Exactly solvable pieces for the SU(6) Heisenberg model on the triangle-decorated hyperhoneycomb lattice, J = (1, 1, 1, 1)

SU(6) spins, each with six colours, sit on the infinite hyperhoneycomb lattice with an extra site joined to both ends of every bond. Its 3D cell has ten sites (A1 to A4, B1, B2, C1 to C4), and A4(0,0,1) is A4 shifted by (0,0,1) cells. Each cell's 18 bonds form four symmetry classes:
class 1, J₁ = 1: A1–A4(0,0,1), A2–A3 (original bonds, making dimers)
class 2, J₂ = 1: A1–B1, A2–B2, A3–B2, A4–B1(0,0,−1) (making three-site paths)
class 3, J₃ = 1: A1–A2, A1–A2(0,1,0), A3–A4, A3–A4(1,0,0) (original bonds, making chains)
class 4, J₄ = 1: A1–C1, A1–C2, A2–C1, A2–C2(0,−1,0), A3–C3(1,0,0), A3–C4, A4–C3, A4–C4 (making chains)
H = Σ J Pᵢⱼ counts each bond once, and Pᵢⱼ swaps two sites' colours. Bound the ground-state energy per site, e.

Decimal bounds are rounded outwards (lower ones down, upper ones up). Gaps and percentages come from the printed numbers.

Let pₖ be the mean of ⟨P⟩ over class k. The classes have 1/5, 2/5, 2/5 and 4/5 bonds per site, so e = (1/5)p₁ + (2/5)p₂ + (2/5)p₃ + (4/5)p₄. An operator inequality on a small piece, averaged over its symmetry copies, constrains p₁, p₂, p₃ and p₄ in any state. Minimizing e under such constraints gives a lower bound. A piece's sites are numbered as listed. The sum C of all swaps within a set equals Σ (column − row) over the boxes of its Young diagram, which has at most six rows, and subsets' diagrams combine by the Littlewood–Richardson rule. Diagrams are given by row lengths, in the order of the C terms.

Single bonds allow −1 ≤ p₁, p₂, p₃, p₄ ≤ 1, so e ≥ −9/5, with the optimum p = (−1, −1, −1, −1).

Stars.
(a) On the six-arm star {A1, A2, B1, C1, C2, A2(0,1,0), A4(0,0,1)}, P₁₂+P₁₃+P₁₄+P₁₅+P₁₆+P₁₇ = C(1…7) − C(2…7) has minimum −5, at [2,1⁵] [2,1⁴] (C = −14, −9), and next −4, for example at [2,2,1³] [2,2,1,1] (C = −9, −5). Its bonds 1–7 (class 1), 1–3 (class 2), 1–2, 1–6 (class 3) and 1–4, 1–5 (class 4) give p₁ + p₂ + 2p₃ + 2p₄ ≥ −5, which the last optimum's −6 violates.
By p₂ ≥ −1, p₄ ≥ −1 and (a), e = (1/5)p₂ + (2/5)p₄ + (1/5)(p₁ + p₂ + 2p₃ + 2p₄) ≥ −1/5 − 2/5 − 1 = −8/5, now at p = (0, −1, −1, −1).

Simplices gain nothing, as p = (0, −1, −1, −1) still satisfies both inequalities kept for these pieces: p₁ + 2p₂ ≥ −3, from equal weights on the triangle {A1, B1, A4(0,0,1)}; and p₃ + 2p₄ ≥ −3, from equal weights on the triangle {A1, A2, C1}.

Pieces with weighted inner bonds.
(b) On the triangle {B1, A1, A4(0,0,1)}, 2(P₁₂+P₁₃) − P₂₃ = 2C(1…3) − 3C(2,3) has minimum −3, at [1³] [1,1] (C = −3, −1) and [2,1] [2] (C = 0, 1), and next 3, for example at [2,1] [1,1] (C = 0, −1). Its bonds 2–3 (class 1) and 1–2, 1–3 (class 2), counted with their weights, give −p₁ + 4p₂ ≥ −3, which the last optimum's −4 violates.
(c) The triangle {C1, A1, A2} has the levels of (b). Its bonds 2–3 (class 3) and 1–2, 1–3 (class 4), counted with their weights, give −p₃ + 4p₄ ≥ −3, which the last optimum's −3 just meets.
By (a), (b) and (c), e = (6/25)(p₁ + p₂ + 2p₃ + 2p₄) + (1/25)(−p₁ + 4p₂) + (2/25)(−p₃ + 4p₄) ≥ −6/5 − 3/25 − 6/25 = −39/25, now at p = (−1/5, −4/5, −1, −1).

Trial states give upper bounds.
A group of n sites, antisymmetrized in n colours, has P = −1 inside. Between groups of n and m sites with s colours in common, ⟨P⟩ = s/(nm).
Colour {A1, B1, C1, C2, A4(0,0,1)} with 1,2,3,4,5 and {A2, A3, B2, C4, C3(1,0,0)} with 1,2,3,4,6, and repeat in every cell. Then p₁ = −1, p₂ = −1, p₃ = 4/25 and p₄ = (4 × (−1) + 4 × 4/25)/8 = −21/50, so e ≤ −109/125 = −0.872.
Colour {A1, B1, C1, C2} with 1,2,3,4 and {A2, A3, B2, A4(1,0,0), C3(1,0,0), C4(1,0,0)} with 1,2,3,4,5,6, and repeat in every cell. Then p₁ = (−1 + 1/6)/2 = −5/12, p₂ = (3 × (−1) + 1/6)/4 = −17/24, p₃ = (−1 + 3 × 1/6)/4 = −1/8 and p₄ = (5 × (−1) + 3 × 1/6)/8 = −9/16, so e ≤ −13/15 < −0.8666.
Random colours have e = 3/10, and the first state gains 293/250 on that.

Each row keeps the pieces above it, except in the last column. Gaps run from the exact fractions above to the −109/125 of the first state, relative to that gain.
pieces added | inequalities kept for these pieces (the strongest for each left side) | e ≥ | gap | e ≥ from these and single bonds
single bonds | 8 | −1.8000 | 79% | −1.8000
stars | 29 | −1.6000 | 62% | −1.6000
simplices | 2 | −1.6000 | 62% | −1.8000
pieces with weighted inner bonds | 47 | −1.5600 | 59% | −1.8000
Of the inequalities kept in all rows together, 73 aren't printed above, as no bound in the table needs them.

So −1.5600 ≤ e ≤ −0.8720. The first state leaves slack 62/25 in (a), 0 in (b) and 29/25 in (c). Multiplied by 6/25, 1/25 and 2/25, that is 87%, 0% and 13% of the gap of 86/125. With e ≤ −109/125, single bonds and the lettered inequalities force p₃ ≤ 0.547; p₄ ≤ 0.160.

Varying J₂ alone needs no new inequality. The bound is then a broken line:
J₂ | optimal p | e ≥
0 to 1/2 | (−1, 0, −1, −1) | −7/5
1/2 to 1 | (−1/5, −4/5, −1, −1) | −31/25 − (8/25)J₂
1 to 2 | (−1, −1, −3/5, −9/10) | −29/25 − (2/5)J₂